Random springs in a harmonic Kekulé honeycomb lattice: the zero-point energy

Atoms of mass 1 on the infinite Kekulé honeycomb lattice (disjoint hexagons, joined by link bonds) have one displacement x each. A site has 2 hexagon bonds and 1 link bond. A bond costs ½K(x_i − x_j)², with K = 10 (hexagon) and 1 (link). Independently, with probability 1/2, each link bond has its stiffness multiplied by 1/9.
Bound the quantum ground-state energy per atom, e, with ħ = 1.

Bounds and ranges, including those in percent, are rounded outwards (lower ends down, upper ends up). Gaps and other percentages come from the printed bounds.

Let ξ = 1 or 1/9 be the factor on a link bond's stiffness, so that ξ_k = ⟨ξᵏ⟩ = 5/9, 41/81, 365/729, 3281/6561. With D the force-constant matrix in mass-weighted coordinates, e = ½ tr √D per atom. This is 2.09266 to 2.09274 if every ξ = 1, and 1.99908 to 1.99911 if every ξ = 1/9. It is jointly concave in the ξ's and, as a trace norm, jointly convex in their square roots. By Jensen's inequality, the uniform crystal with ξ = 5/9 gives e ≤ 2.0527, and that with ξ = 4/9 = ⟨√ξ⟩² gives e ≥ 2.0412. Raising one ξ lowers D^(−1/2), and with it the slope of e in any other, so e is also concave in the probability. Two pure domains thus give e ≥ 1/2 × 2.09266 + 1/2 × 1.99908 ≥ 2.0458.

At most μ₀ = 1 mode per atom can have ω > 0. The moments μ_k = tr Dᵏ per atom are sums over closed walks on the springs. Staying on one has the weight K(1/m_i + 1/m_j), and stepping to another at the same atom ±K/m. Using one link bond j times brings a factor ξ_j:
μ₁ = 20 + ξ₁ = 185/9
μ₂ = 600 + 40ξ₁ + 2ξ₂ = 50482/81
μ₃ = 20000 + 1800ξ₁ + 120ξ₂ + 4ξ₃ = 15354740/729
μ₄ = 700000 + 80000ξ₁ + 6400ξ₂ + 400ξ₁² + 320ξ₃ + 8ξ₄ ≈ 747971.6

Now 2e sums ω over the modes, and μ_k sums ω²ᵏ. By Hölder's inequality, e ≤ ½√(μ₀μ₁) ≤ 2.2670 and e ≥ ½√(μ₁³/μ₂) ≥ 1.8665. Polynomials that are nonnegative for ω ≥ 0 and have no odd power beyond ω, summed over the modes, do better:
(ω − 3)²(ω − 6)²(ω² + 18ω + 99) = ω⁶ − 108ω⁴ + 6075ω² − 26244ω + 32076 ≥ 0, so 52488e ≤ 32076μ₀ + 6075μ₁ − 108μ₂ + μ₃, or e ≤ 2.1092.
ω(ω − 4)²(ω − 6)²(31ω³ + 620ω² + 4444ω + 12000) = 31ω⁸ − 3368ω⁶ + 137968ω⁴ − 3200256ω² + 6912000ω ≥ 0, so 13824000e ≥ 3200256μ₁ − 137968μ₂ + 3368μ₃ − 31μ₄, or e ≥ 1.9928.

Such polynomials with n double roots need the moments up to μ_2n, and the best roots are Gauss nodes. The moments are exact, from an expansion in the fluctuations of ξ with the listed number of terms.
n | μ_2n/μ_(2n−1) | terms | e ≥ | e ≤ | gap/upper bound | seconds from n − 1 to n
2 | 35.5 | 20 | 1.994 | 2.106 | 5.3% | 0.003
3 | 37.3 | 61 | 2.018 | 2.080 | 3.0% | 0.003
4 | 38.5 | 163 | 2.0351 | 2.0531 | 0.88% | 0.004
5 | 39.3 | 426 | 2.0428 | 2.0526 | 0.48% | 0.006
6 | 39.8 | 1069 | 2.0451 | 2.0521 | 0.34% | 0.009
8 | 40.4 | 6503 | 2.0473 | 2.0505 | 0.16% | 0.04
10 | 40.6 | 37760 | 2.04865 | 2.05037 | 0.084% | 0.3
12 | 40.6 | 214363 | 2.04906 | 2.05013 | 0.052% | 2
14 | 40.7 | 1195691 | 2.04944 | 2.05010 | 0.032% | 10
15 | 40.7 | 2814360 | 2.04946 | 2.05007 | 0.030% | 25
In all, 2.04946 ≤ e ≤ 2.05007.

The random mixture lies 0.17% to 0.21% above two pure domains. At other probabilities, with n = 14:
probability | μ₁ | μ₂ | e ≥ | e ≤ | excess over domains
0.1 | 941/45 | 51698/81 | 2.08429 | 2.08470 | 0.04% to 0.07%
0.25 | 187/9 | 51242/81 | 2.07170 | 2.07218 | 0.11% to 0.15%
0.75 | 61/3 | 16574/27 | 2.02514 | 2.02599 | 0.12% to 0.18%
0.9 | 20.2 | 5474/9 | 2.00952 | 2.01031 | 0.05% to 0.10%